A sum of squares for spinless fermions on the complete bipartite graph of 3 + 3 sites

The c are fermion operators, and n = c†c. There are N particles. Enclose the lowest eigenvalue E₀ of
  (a) H = −n₁n₄ − n₁n₅ − n₁n₆ − n₂n₄ − n₂n₅ − n₂n₆ − n₃n₄ − n₃n₅ − n₃n₆ − (c†₁c₄ + c†₁c₅ + c†₁c₆ + c†₂c₄ + c†₂c₅ + c†₂c₆ + c†₃c₄ + c†₃c₅ + c†₃c₆ + h.c.); N = 4
  (b) H = −n₁n₄ − n₁n₅ − n₁n₆ − n₂n₄ − n₂n₅ − n₂n₆ − n₃n₄ − n₃n₅ − n₃n₆ − (3c†₁c₄ + 3c†₁c₅ + 3c†₁c₆ + 3c†₂c₄ + 3c†₂c₅ + 3c†₂c₆ + 3c†₃c₄ + 3c†₃c₅ + 3c†₃c₆ + h.c.); N = 4

Bounds are rounded outwards (lower ones down, upper ones up). Unless stated otherwise, percentages come from the rounded numbers as printed.

(a) The aim is to write the energy as a constant plus squares A†A, whose means cannot be negative. H is unchanged by complex conjugation and the site permutations (1 4 2 5 3 6) and (1 2). Average the ground state over the group that these generate, and write ≃ between operators that then have equal means. Then H ≃ −18c†₁c₄ − 9n₁n₄. Take
  A₁ = c₁ + c₂ + c₃ − c₄ − c₅ − c₆
    A₁†A₁ = n₁ + n₂ + n₃ + n₄ + n₅ + n₆ + (c†₁c₂ + c†₁c₃ − c†₁c₄ − c†₁c₅ − c†₁c₆ + c†₂c₃ − c†₂c₄ − c†₂c₅ − c†₂c₆ − c†₃c₄ − c†₃c₅ − c†₃c₆ + c†₄c₅ + c†₄c₆ + c†₅c₆ + h.c.) ≃ 6n₁ + 12c†₁c₂ − 18c†₁c₄
  A₂ = n₂c†₄ + n₄c†₂
    A₂†A₂ = n₂ + n₄ − 2n₂n₄ − (c†₂c₄ + h.c.) ≃ 2n₁ − 2c†₁c₄ − 2n₁n₄
  A₃ = c†₁ + c†₂ + c†₃ + c†₄ + c†₅ + c†₆
    A₃†A₃ = 6 − n₁ − n₂ − n₃ − n₄ − n₅ − n₆ − (c†₁c₂ + c†₁c₃ + c†₁c₄ + c†₁c₅ + c†₁c₆ + c†₂c₃ + c†₂c₄ + c†₂c₅ + c†₂c₆ + c†₃c₄ + c†₃c₅ + c†₃c₆ + c†₄c₅ + c†₄c₆ + c†₅c₆ + h.c.) ≃ 6 − 6n₁ − 12c†₁c₂ − 18c†₁c₄
  (Σn − 4) ≃ −4 + 6n₁, whose mean is 0
Let W = A₁†A₁ + 18A₂†A₂ + A₃†A₃ − 6(Σn − 4), and compare it with the energy term by term:
operator | coefficient in W | in 4H
c†₁c₄ | −18 + 18·(−2) − 18 = −72 | −72
n₁n₄ | 18·(−2) = −36 | −36
n₁ | 6 + 18·2 − 6 − 6·6 = 0 | 0
c†₁c₂ | 12 − 12 = 0 | 0
1 | 6 − 6·(−4) = 30 | 0
So 4H ≃ W − 30. As ⟨W⟩ ≥ 0, E₀ ≥ −15/2 = −7.5.

For an upper bound, take the state (unnormalized; a ket lists its sites' occupations, and its own creation operators stand in the order of those sites):
  4|111100⟩ − 3|111010⟩ − |111001⟩ − 3|110110⟩ − 2|110101⟩ + |110011⟩ + 3|101110⟩ + 2|101101⟩ − |101011⟩ − 3|011110⟩ − 2|011101⟩ + |011011⟩ on sites 1, 2, 3, 4, 5 and 6, with ⟨c†₁c₄⟩ = ⟨c†₁c₅⟩ = ⟨c†₁c₆⟩ = ⟨c†₂c₄⟩ = ⟨c†₂c₅⟩ = ⟨c†₂c₆⟩ = ⟨c†₃c₄⟩ = ⟨c†₃c₅⟩ = ⟨c†₃c₆⟩ = ⟨n₁n₆⟩ = ⟨n₂n₆⟩ = ⟨n₃n₆⟩ = 11/68, ⟨n₁n₄⟩ = ⟨n₂n₄⟩ = ⟨n₃n₄⟩ = 21/34, ⟨n₁n₅⟩ = ⟨n₂n₅⟩ = ⟨n₃n₅⟩ = 29/68
This gives −18·(11/68) = −99/34 from the hopping and −3·(21/34) − 3·(29/68) − 3·(11/68) = −123/34 from the interaction. So ⟨H⟩ = −111/17 ≤ −6.5294.

Hence −7.5 ≤ E₀ ≤ −6.5294, a gap of 33% of the energy that the trial state gains by hopping (2.912). Numerically (uncertified) E₀ ≈ −6.5414, so the lower bound has 99% of the slack. Of the unrounded lower bound's slack in the ground state, in shares rounded to add up, the squares in turn hold 1%, 98%, 1%.

(b) Average as before. Then H ≃ −54c†₁c₄ − 9n₁n₄. Take
  A₁ = c₁ + c₂ + c₃ − c₄ − c₅ − c₆
    A₁†A₁ = n₁ + n₂ + n₃ + n₄ + n₅ + n₆ + (c†₁c₂ + c†₁c₃ − c†₁c₄ − c†₁c₅ − c†₁c₆ + c†₂c₃ − c†₂c₄ − c†₂c₅ − c†₂c₆ − c†₃c₄ − c†₃c₅ − c†₃c₆ + c†₄c₅ + c†₄c₆ + c†₅c₆ + h.c.) ≃ 6n₁ + 12c†₁c₂ − 18c†₁c₄
  A₂ = c†₁ + c†₂ + c†₃ + c†₄ + c†₅ + c†₆
    A₂†A₂ = 6 − n₁ − n₂ − n₃ − n₄ − n₅ − n₆ − (c†₁c₂ + c†₁c₃ + c†₁c₄ + c†₁c₅ + c†₁c₆ + c†₂c₃ + c†₂c₄ + c†₂c₅ + c†₂c₆ + c†₃c₄ + c†₃c₅ + c†₃c₆ + c†₄c₅ + c†₄c₆ + c†₅c₆ + h.c.) ≃ 6 − 6n₁ − 12c†₁c₂ − 18c†₁c₄
  A₃ = n₂c†₄ + n₄c†₂
    A₃†A₃ = n₂ + n₄ − 2n₂n₄ − (c†₂c₄ + h.c.) ≃ 2n₁ − 2c†₁c₄ − 2n₁n₄
  (Σn − 4) ≃ −4 + 6n₁, whose mean is 0
Let W = 5A₁†A₁ + 5A₂†A₂ + 18A₃†A₃ − 6(Σn − 4):
operator | in W | in 4H
c†₁c₄ | 5·(−18) + 5·(−18) + 18·(−2) = −216 | −216
n₁n₄ | 18·(−2) = −36 | −36
n₁ | 5·6 + 5·(−6) + 18·2 − 6·6 = 0 | 0
c†₁c₂ | 5·12 + 5·(−12) = 0 | 0
1 | 5·6 − 6·(−4) = 54 | 0
So 4H ≃ W − 54. Thus E₀ ≥ −27/2 = −13.5.

For an upper bound, take the product:
  |1110⟩ − |1101⟩ − |1011⟩ + |0111⟩ on sites 1, 2, 5 and 6, with ⟨c†₁c₅⟩ = ⟨c†₁c₆⟩ = ⟨c†₂c₅⟩ = ⟨c†₂c₆⟩ = 1/4, ⟨n₁⟩ = ⟨n₂⟩ = ⟨n₅⟩ = ⟨n₆⟩ = 3/4, ⟨n₁n₅⟩ = ⟨n₁n₆⟩ = ⟨n₂n₅⟩ = ⟨n₂n₆⟩ = 1/2
  |10⟩ + |01⟩ on sites 3 and 4, with ⟨c†₃c₄⟩ = ⟨n₄⟩ = ⟨n₃⟩ = 1/2, ⟨n₃n₄⟩ = 0
The blocks are created one after another. Between two of them, hopping has mean 0, and densities are independent. This gives −24·(1/4) − 6·(1/2) = −9 from the hopping and −2·(3/4)·(1/2) − 4·(1/2) − 2·(1/2)·(3/4) = −7/2 from the interaction. So ⟨H⟩ = −25/2 = −12.5.

Hence −13.5 ≤ E₀ ≤ −12.5, a gap of 11% of the energy that the trial state gains by hopping (9). Numerically E₀ ≈ −12.5139, so the lower bound has 99% of the slack. The squares hold 1%, under 1%, 99%.